Chiral Rabi model with a Stark term: fifth level of a sector

A doublet (σz = ±1, σ₊ = σ₋† = |↑⟩⟨↓|) couples to untruncated oscillators a and b. In units of a's quantum,
H = a†a + 2b†b + 0.5σz − 0.5σz a†a + 0.2(aσ₊ + a†σ₋) + 0.2(b†σ₊ + bσ₋).
Enclose the fifth-lowest eigenvalue E among the states that H connects to |0,0,↑⟩ (no quanta in a, none in b).

Bounds are rounded outwards (lower ones down, upper ones up). Gaps and percentage errors come from the printed numbers.

bσ₋ annihilates |0,0,↑⟩, and a†σ₋ and b†σ₊ alternately generate |0,0,↑⟩, |1,0,↓⟩, |1,1,↑⟩, |2,1,↓⟩, |2,2,↑⟩, …. In this chain d(n) = ⟨n|H|n⟩ and β(n) = ⟨n−1|H|n⟩², counting sites from 0.
|j,j,↑⟩: d(2j) = j + 2j + 0.5 − 0.5j = 2.5j + 0.5, β(2j) = 0.04j.
|j+1,j,↓⟩: d(2j+1) = (j+1) + 2j − 0.5 + 0.5(j+1) = 3.5j + 1, β(2j+1) = 0.04(j+1).
Thus d = 0.5, 1, 3, 4.5, 5.5, 8, 8, 11.5, … and β = 0, 0.04, 0.04, 0.08, 0.08, 0.12, 0.12, 0.16, ….

For any weight q > 0, a link can lower the energy by at most qψ(n)² + (β/q)ψ(n−1)², by a completed square. So H ≥ diag R, with R(n) = d(n) − q(n) − β(n+1)/q(n+1) and q(0) = 0. For the tail, q(2j) = 0.8j and q(2j+1) = 0.8(j+1) give
R(2j) = 2.5j + 0.5 − 0.8j − 0.05 = 1.7j + 0.45,
R(2j+1) = 3.5j + 1 − 0.8(j+1) − 0.05 = 2.7j + 0.15.
Beyond site 7, R(n) ≥ R(8) = 7.25 ≥ x = 5.53, so there the pivots of H − x, eliminated inwards by p(n) = d(n) − x − β(n+1)/p(n+1), are at least q(n). From q(8) = 3.2, rounding down:
p(7): 5.97 − 0.16/3.2 → 5.92
p(6): 2.47 − 0.16/5.92 → 2.442
p(5): 2.47 − 0.12/2.442 → 2.42
p(4): −0.03 − 0.12/2.42 → −0.08
p(3): −1.03 + 0.08/0.08 → −0.03
p(2): −2.53 + 0.08/0.03 → 0.136
p(1): −4.53 − 0.04/0.136 → −4.825
p(0): −5.03 + 0.04/4.825 → −5.022
With four negative pivots, Sylvester's law of inertia allows at most four levels below x, so E ≥ 5.53.

Cutting the chain after site 7 can only raise each level (Ritz). At x = 5.532, rounding up:
p(7): 5.968 → 5.968
p(6): 2.468 − 0.16/5.968 → 2.442
p(5): 2.468 − 0.12/2.442 → 2.419
p(4): −0.032 − 0.12/2.419 → −0.081
p(3): −1.032 + 0.08/0.081 → −0.044
p(2): −2.532 + 0.08/0.044 → −0.713
p(1): −4.532 + 0.04/0.713 → −4.475
p(0): −5.032 + 0.04/4.475 → −5.023
Five are negative, so E < 5.532.

Likewise, with more digits and enough sites to converge, for levels 1 to 6:
level | uncoupled | lower | upper
1 | 0.5 | 0.4280 | 0.4281
2 | 1 | 1.0517 | 1.0518
3 | 3 | 2.9672 | 2.9673
4 | 4.5 | 4.4740 | 4.4741
5 | 5.5 | 5.5305 | 5.5306
6 | 8 | 7.6571 | 7.6572
Levels 1 and 2 stay at least 0.623 apart.

Levels 4 to 6 have the mean spacing D ≈ 1.59. Each row is a separate certificate, whose pivots keep more digits than the worked ones.
last site kept | lower (pivots) | upper (chain cut there) | gap/D | time
4 | 5.530 | 5.577 | 0.030 | 3 ms
5 | 5.53050 | 5.53142 | 5.8e-4 | 4 ms
6 | 5.530508 | 5.530528 | 1.3e-5 | 3 ms
7 | 5.530517173 | 5.530517259 | 5.4e-8 | 4 ms

The uncertified eigenvector's largest weights are 90.7% on |2,2,↑⟩ and 7.3% on |2,1,↓⟩, with ⟨a†a⟩ ≈ 2.02, ⟨b†b⟩ ≈ 1.93 and ⟨σz⟩ ≈ 0.817. Second-order perturbation theory about site 4 gives 5.5 + 0.08/1 − 0.12/2.5 ≈ 5.5320, which is too high by 0.093% of D.